10 repelling beads joined by 13 springs

Classical beads a to j move in three dimensions. Each of the springs ab, ae, bc, bg, cd, ch, de, df, fg, fj, gh, hi, ij has the energy r²/2, and each of the 45 pairs of beads adds 1/r², r being their distance. Springs can cross. Enclose the lowest energy E₀.

Bounds are rounded outwards (lower ones down, upper ones up), the best c down, and energies in other dimensions up. Gaps come from the printed bounds.

For any w > 0, 1/r² ≥ m(w) − wr²/2 with m = √(2w), and equality at w = 2/r⁴. Giving each pair a weight w leaves Σ m(w) plus a quadratic form in the positions, with the matrix Ω = L − L(w), where L is the springs' graph Laplacian and L(w) that of the weights. So Ω ⪰ 0 proves E₀ ≥ Σ m(w).

Equal weights. The degrees are 2, 3, 3, 3, 2, 3, 3, 3, 2, 2, and det(λ − L) = λ(λ − 2)(λ² − 5λ + 5)(λ² − 7λ + 9)(λ⁴ − 12λ³ + 49λ² − 76λ + 31). Its lowest nonzero root, 0.6201, must cover the eigenvalue 10w of L(w), so w = 0.06201 and E₀ ≥ 15.84.

Paths. There are 13, 20, 9, 3 pairs at graph distances D = 1, 2, 3, 4. Try w = c/D⁴. By Cauchy–Schwarz a pair's r² is at most D times the sum of r² along a shortest path, so it loads each spring there by c/D³, shared equally among such paths. The loads, divided by c, are
df: 1 + 4/8 + 3/27 + 1/64 = 1.6267
cd fg: 1 + 4/8 + 2/27 + (1/2)/64 = 1.5819
de fj: 1 + 3/8 + 3/27 + (3/2)/64 = 1.5095
bg ch: 1 + 3/8 + 3/27 + 1/64 = 1.5017
ab hi: 1 + 3/8 + 2/27 + (3/2)/64 = 1.4725
bc gh: 1 + 3/8 + 1/27 + (1/2)/64 = 1.4198
ae ij: 1 + 2/8 + 1/27 + (1/2)/64 = 1.2948
Loads up to 1 keep Ω ⪰ 0, so c ≈ 0.6147. The unrounded c gives m ≈ 1.1088, 0.2772, 0.1232, 0.0693 and E₀ ≥ 21.27. Testing Ω directly allows c = 0.7237, for 23.08.

Free weights. E is convex in the Gram matrix of the beads, so its minimum in 9 dimensions is easy to find, and its unrounded distances give the best w, here rounded down.
pairs | D | r | w | m
ab hi | 1 | 1.366 | 0.573 | 1.0705
ae ij | 1 | 1.306 | 0.687 | 1.1722
bc gh | 1 | 1.347 | 0.607 | 1.1018
bg ch | 1 | 1.397 | 0.524 | 1.0237
cd fg | 1 | 1.422 | 0.489 | 0.9889
de fj | 1 | 1.376 | 0.557 | 1.0555
df | 1 | 1.438 | 0.467 | 0.9664
ac gi | 2 | 2.210 | 0.0838 | 0.4094
ad fi | 2 | 2.115 | 0.1 | 0.4472
ag ci | 2 | 2.555 | 0.0469 | 0.3063
bd fh | 2 | 1.933 | 0.143 | 0.5348
be hj | 2 | 2.083 | 0.106 | 0.4604
bf dh | 2 | 2.343 | 0.0663 | 0.3641
bh | 2 | 2.096 | 0.103 | 0.4539
ce gj | 2 | 2.224 | 0.0817 | 0.4042
cf dg | 2 | 1.987 | 0.128 | 0.5060
cg | 2 | 1.601 | 0.304 | 0.7797
dj ef | 2 | 2.610 | 0.043 | 0.2933
af di | 3 | 3.024 | 0.0239 | 0.2186
ah bi | 3 | 3.330 | 0.0162 | 0.1800
bj eh | 3 | 3.430 | 0.0144 | 0.1697
cj eg | 3 | 2.801 | 0.0324 | 0.2546
ej | 3 | 3.917 | 0.00849 | 0.1303
ai | 4 | 4.479 | 0.00496 | 0.0996
aj ei | 4 | 4.325 | 0.00571 | 0.1069
Ω has the diagonal 0.459, 0.847, 0.703, 0.983, 0.464, 0.983, 0.703, 0.847, 0.459, 0.464, and exact elimination finds only the positive pivots 0.459, 0.449, 0.467, 0.554, 0.04, 0.182, 0.01, 0.008, 0.004. So E₀ ≥ 24.566. Weights of 14 digits (<0.01 s) give 24.580916, and with the best of 150 descents in 3D,
24.580916 ≤ E₀ ≤ 24.580917.

Relative to the upper bound, the gap is 36% with equal weights, 13% with paths, 6.1% with the best c and under 0.0001% with free weights. The relaxed optimum spans 3 dimensions (numerically), with Σx² = 20.2, 5.22, 1.97 along its principal axes. The best energies found in 1D (37.8369) and in 2D (25.6543) obey the same bound.